Spin conditions in density-matrix bounds: HCCNH, (7e, 7o)

The model geometry is planar Cs, with these bond lengths in Å: C1–N 1.26; C1–C2 1.26; N–H1 1.06; C2–H2 1.07. Angles: N–C1–C2 180°, C1–C2–H2 180°, H1–N–C1 115°. H is the Coulomb Hamiltonian of 7 electrons in the 7 natural orbitals of a ²A″ CASSCF/cc-pVDZ solution, with 7 inner orbitals (7 a′) kept full. This finite model is defined by its integrals in double precision, and its lower bounds say nothing about the continuum.

Orbitals (Cs labels; main atomic weights):
1 (a′): σ(N–H1); N 2p 54%, H1 1s 32%
2 (a′): in-plane π(C1–C2); C2 2p 57%, C1 2p 35%
3 (a″): π(C1–N, C1–C2); C1 2p 49%, N 2p 31%
4 (a″): nonbonding π; N 2p 49%, C2 2p 49%
5 (a″): π*(C1–N, C1–C2); C1 2p 49%, C2 2p 30%
6 (a′): in-plane π*(C1–C2); C1 2p 50%, C2 2p 41%
7 (a′): σ*(N–H1); H1 1s 55%, N 2p 29%

The determinant Φ with occupations |2221000⟩ and unpaired spins up lies at −131.2266 hartree. E is H's lowest doublet eigenvalue, in millihartree (mEh) from there, and −E will be called the correlation energy. How much does each way of imposing the spin tighten the lower bound, and can the bounds order the doublet and the quartet of this H?

Energy bounds are rounded outwards (lower ones down, upper ones up). The gaps and percentages that follow come from the printed numbers.

⟨H⟩ is linear in the one- and two-electron density matrices (the moments), so its minimum under conditions that every state obeys is a lower bound, here certified in interval arithmetic. The minimizing moments are called the optimum. With annihilators a, occupations n = a†a and their total N, ⟨B†B⟩ ≥ 0 for any linear combination B of monomials aa (D), a†a† (Q) or a†a (G). For aaa (T1) or a†aa (T2), the three-electron terms cancel in ⟨B†B + BB†⟩ ≥ 0. T2′ is ⟨B†B + CC†⟩ ≥ 0, where C is of type a†aa and B adds single annihilators to it.

Full CI (392 ²A″ functions) gives a state Ψ with the leading weights |2221000⟩ 0.904, |2211100⟩ 0.031, |2021020⟩ 0.019, |2201200⟩ 0.0088, |0221002⟩ 0.0078, |2111110⟩ 0.0064 and occupations 1.974, 1.937, 1.931, 1.001, 0.069, 0.064, 0.024. Ψ proves E ≤ −105.729 and is numerically exact, so a lower bound's gap to that is its own slack. The lowest quartet (⁴A″, led by |2121010⟩ 0.899, |2111110⟩ 0.039) is at most 143.885 and the lowest sextet (⁶A″, led by |2111110⟩ 0.980, |0111112⟩ 0.0095) is at most 460.4.

With only ⟨X(N − 7)⟩ = 0, for X = 1 or a†a, every spin is admitted. ⟨X(S_z − 1/2)⟩ = 0 admits every S ≥ 1/2. ⟨S²⟩ = 3/4 can also be put on spin-averaged moments. One can also fix ⟨S²⟩ together with any S_z of the doublet. In the top component, S_z = 1/2, which is Ψ's and has 4 ↑ and 3 ↓ electrons, ⟨S₋S₊⟩ = 3/4 − 1/2×3/2 = 0, so ⟨XS₊⟩ = 0 as well.

Lower bounds on E, with gaps over the correlation energy (– was not run):
imposed | moments | DQG | DQG+T1 | DQG+T1+T2′ | seconds | ⟨S²⟩ at DQG
no spin | 353 | −130.8 (24%) | −113.93 (7.8%) | −107.041 (1.2%) | 0.2/0.4/3.6 | 0.59
S², averaged | 353 | −128.3 (21%) | −113.69 (7.5%) | −107.017 (1.2%) | 0.3/0.8/4.7 | 0.75
S_z = 1/2 alone | 903 | −117.67 (11%) | −109.59 (3.7%) | – | 1.6/3.3 | 0.76
S², S_z = 1/2, S₊ | 903 | −117.45 (11%) | −109.46 (3.5%) | −106.298 (0.54%) | 1.1/2.6/21 | 0.75

The top component closes 48% of the averaged DQG gap.

With S_z = 1/2 alone, the DQG optimum breaks ⟨XS₊⟩ = 0 for X = a†₄↓a₄↑.
term of XS₊ | Ψ | that optimum
a†₁↑a†₄↓a₄↑a₁↓ | 0.000 | 0.000
a†₂↑a†₄↓a₄↑a₂↓ | 0.000 | −0.001
a†₃↑a†₄↓a₄↑a₃↓ | −0.011 | −0.010
n₄↓ − n₄↑n₄↓ | 0.024 | 0.030
a†₄↓a†₅↑a₅↓a₄↑ | −0.011 | −0.011
a†₄↓a†₆↑a₆↓a₄↑ | −0.001 | 0.000
a†₄↓a†₇↑a₇↓a₄↑ | 0.000 | 0.000
sum | 0.001 (0 before rounding) | 0.008

Even in the top component, the DQG optimum violates T1, for example on orbitals 3 [π(C1–N, C1–C2)], 4 [nonbonding π] and 5 [π*(C1–N, C1–C2)]. Take B₁ = a₅↑a₄↓a₃↑ and B₂ = a₅↓a₅↑a₄↑ (braces are anticommutators).
rounded mean of | Ψ | DQG
{B₁†, B₁} = n₃↑n₄↓n₅↑ + (1−n₃↑)(1−n₄↓)(1−n₅↑) = 1 − n₃↑ − n₄↓ − n₅↑ + n₃↑n₄↓ + n₃↑n₅↑ + n₄↓n₅↑ | 0.0228 | 0.0222
{B₂†, B₂} = n₄↑n₅↑n₅↓ + (1−n₄↑)(1−n₅↑)(1−n₅↓) | 0.0113 | 0.0085
{B₁†, B₂} = −[n₅↑ + (1−n₅↑)]a†₃↑a†₄↓a₅↓a₄↑ = −a†₃↑a†₄↓a₅↓a₄↑ | −0.0152 | −0.0175
In the last column the cross term's size exceeds the Cauchy–Schwarz limit √(0.0222×0.0085) = 0.0137. For B = B₁ + B₂, ⟨B†B + BB†⟩ = 0.0222 + 0.0085 − 2×0.0175 = −0.0043, against 0.0037 in Ψ. Alone, this 2×2 block gives E ≥ −117.29, closing 1.4% of the gap.

There too, the DQG optimum violates T2, for example on orbitals 3 [π(C1–N, C1–C2)] and 7 [σ*(N–H1)]. For B = a†₇↓a₇↑a₃↓, {B†, B} = n₃↓n₇↑(1−n₇↓) + (1−n₃↓)(1−n₇↑)n₇↓ = n₇↓ + n₃↓n₇↑ − n₃↓n₇↓ − n₇↑n₇↓ has the mean 0.002 in Ψ, but −0.003 in that optimum. Alone, this inequality gains next to nothing.

With averaged moments, the DQG optimum violates T1, for example on orbitals 3 [π(C1–N, C1–C2)], 4 [nonbonding π] and 5 [π*(C1–N, C1–C2)]. For B = a₅↑a₄↑a₃↑, {B†, B} = n₃↑n₄↑n₅↑ + (1−n₃↑)(1−n₄↑)(1−n₅↑) = 1 − n₃↑ − n₄↑ − n₅↑ + n₃↑n₄↑ + n₃↑n₅↑ + n₄↑n₅↑ has the mean 0.001 in the averaged Ψ, but −0.013 in that optimum.

The quartet is bounded with averaged moments and ⟨S²⟩ = 15/4. With the top component's bounds and the two trial energies, that encloses its height above the doublet.
conditions | quartet ≥ | at least | at most
DQG | 75.5 | 75.5 − (−105.729) = 181.229 | 143.885 − (−117.45) = 261.335
DQG+T1 | 96.8 | 96.8 − (−105.729) = 202.529 | 143.885 − (−109.46) = 253.345
DQG+T1+T2′ | 100.5 | 100.5 − (−105.729) = 206.229 | 143.885 − (−106.298) = 250.183
DQG proves that the doublet is the lower of the two in these orbitals, and the last rung pins the splitting to a width of 43.954, or 18% of the trial energies' difference.